Three strictly correlated electrons in a dot of 12 squares

In the continuous plane, the density ρ is constant on unit squares, listed with their lowest corners: A (2,0) 0.25, B (1,1) 0.25, C (2,1) 0.1, D (3,1) 0.15, E (0,2) 0.3, F (1,2) 0.4, G (2,2) 0.35, H (3,2) 0.15, J (1,3) 0.2, K (2,3) 0.35, L (3,3) 0.4, M (2,4) 0.1. Pairs at distance d repel with w = 1/d. V is the least mean repulsion of any plan, a joint distribution of the 3 positions with density ρ.

Bounds on V are rounded outwards (lower ones down, upper ones up). Gaps come from the printed numbers.

With ∫rρ = (6.75, 7.65) and ∫r²ρ = 40.600, the mean d² of a pair is at most (40.600 − 104.085/3) = 5.905, which would need a fixed centre of mass. As w is falling and convex in d², V ≥ 1.234.

A plan on cell centres becomes a continuous one, with the same distances, when all particles slide together across their cells. This one gives V ≤ 1.467:
probability | cells | d² | repulsion, rounded
0.15 | AFK | 5, 9, 2 | 0.4472 + 0.3333 + 0.7071 = 1.4876
0.1 | AFL | 5, 10, 5 | 0.4472 + 0.3162 + 0.4472 = 1.2106
0.1 | BGM | 2, 10, 4 | 0.7071 + 0.3162 + 0.5000 = 1.5233
0.15 | BHJ | 5, 4, 5 | 0.4472 + 0.5000 + 0.4472 = 1.3944
0.05 | CEK | 5, 4, 5 | 0.4472 + 0.5000 + 0.4472 = 1.3944
0.05 | CJL | 5, 5, 4 | 0.4472 + 0.4472 + 0.5000 = 1.3944
0.15 | DFK | 5, 5, 2 | 0.4472 + 0.4472 + 0.7071 = 1.6015
0.25 | EGL | 4, 10, 2 | 0.5000 + 0.3162 + 0.7071 = 1.5233

For a lower bound, take any plan and round each coordinate up or down at random, independently and without bias, to a mesh of spacing h. That adds a variance of h²/6 on average, so if w″ ≤ κ the repulsion rises by at most κh²/6 for each pair and axis, or κh² in all. Lowering 1/d to (3c² − d²)/(2c³) for d < c makes κ = 2/c³. Whatever the plan, each cell's weight goes equally to its corners, giving node occupations m. So for any potential u on the nodes, the rounded plan costs at least the mesh bound, Σmu + min(repulsion − Σu), minimized over all their configurations. For h = 1 and c = 2.4, with an optimal u rounded:
y = 0, x = 2, 3: m = 0.0625, 0.0625; u = 0.034, 0
y = 1, x = 1, 2, 3, 4: m = 0.0625, 0.15, 0.125, 0.0375; u = 0.184, 0.277, 0.222, 0.075
y = 2, x = 0, 1, 2, 3, 4: m = 0.075, 0.2375, 0.275, 0.1875, 0.075; u = 0.109, 0.364, 0.476, 0.406, 0.168
y = 3, x = 0, 1, 2, 3, 4: m = 0.075, 0.225, 0.325, 0.3125, 0.1375; u = 0.124, 0.364, 0.494, 0.439, 0.221
y = 4, x = 1, 2, 3, 4: m = 0.05, 0.1625, 0.2125, 0.1; u = 0.219, 0.33, 0.275, 0.11
y = 5, x = 2, 3: m = 0.025, 0.025; u = 0.07, 0.036
Rounded down, Σmu is 0.9559 and the minimum is 0.2686, with particles at (1, 2), (3, 2) and (2, 4).

Finer meshes, with upper bounds from sliding plans across cells of side h (the best of which stands for V in gap/V), give
h | nodes | c | mesh bound | κh², rounded up | V ≥ | V ≤ | gap/V | time
1 | 22 | 2.4 | 1.224 | 0.145 | 1.079 | 1.467 | 28% | 0.03 s
1/2 | 67 | 2 | 1.318 | 0.063 | 1.255 | 1.392 | 10% | 0.09 s
1/3 | 136 | 1.9 | 1.337 | 0.033 | 1.304 | 1.380 | 5.5% | 0.4 s
1/4 | 229 | 1.9 | 1.340 | 0.019 | 1.321 | 1.376 | 4.0% | 2 s
1/6 | 487 | 1.8 | 1.3524 | 0.0096 | 1.3428 | 1.3722 | 2.1% | 15 s

Averages over the finest plan (uncertified):
one electron in | the others' centre | nearest neighbour
A, around (2.5, 0.5) | (2.2, 3.0) | 2.4
B, around (1.5, 1.5) | (2.7, 3.2) | 1.9
C, around (2.5, 1.5) | (2.0, 3.1) | 1.9
D, around (3.5, 1.5) | (1.8, 2.9) | 2.1
E, around (0.5, 2.5) | (2.8, 2.8) | 2.0
F, around (1.5, 2.5) | (2.8, 2.4) | 1.8
G, around (2.5, 2.5) | (1.9, 2.8) | 1.8
H, around (3.5, 2.5) | (1.7, 2.7) | 2.0
J, around (1.5, 3.5) | (2.6, 2.2) | 1.9
K, around (2.5, 3.5) | (2.2, 1.9) | 1.8
L, around (3.5, 3.5) | (1.7, 2.1) | 1.9
M, around (2.5, 4.5) | (1.9, 2.2) | 2.1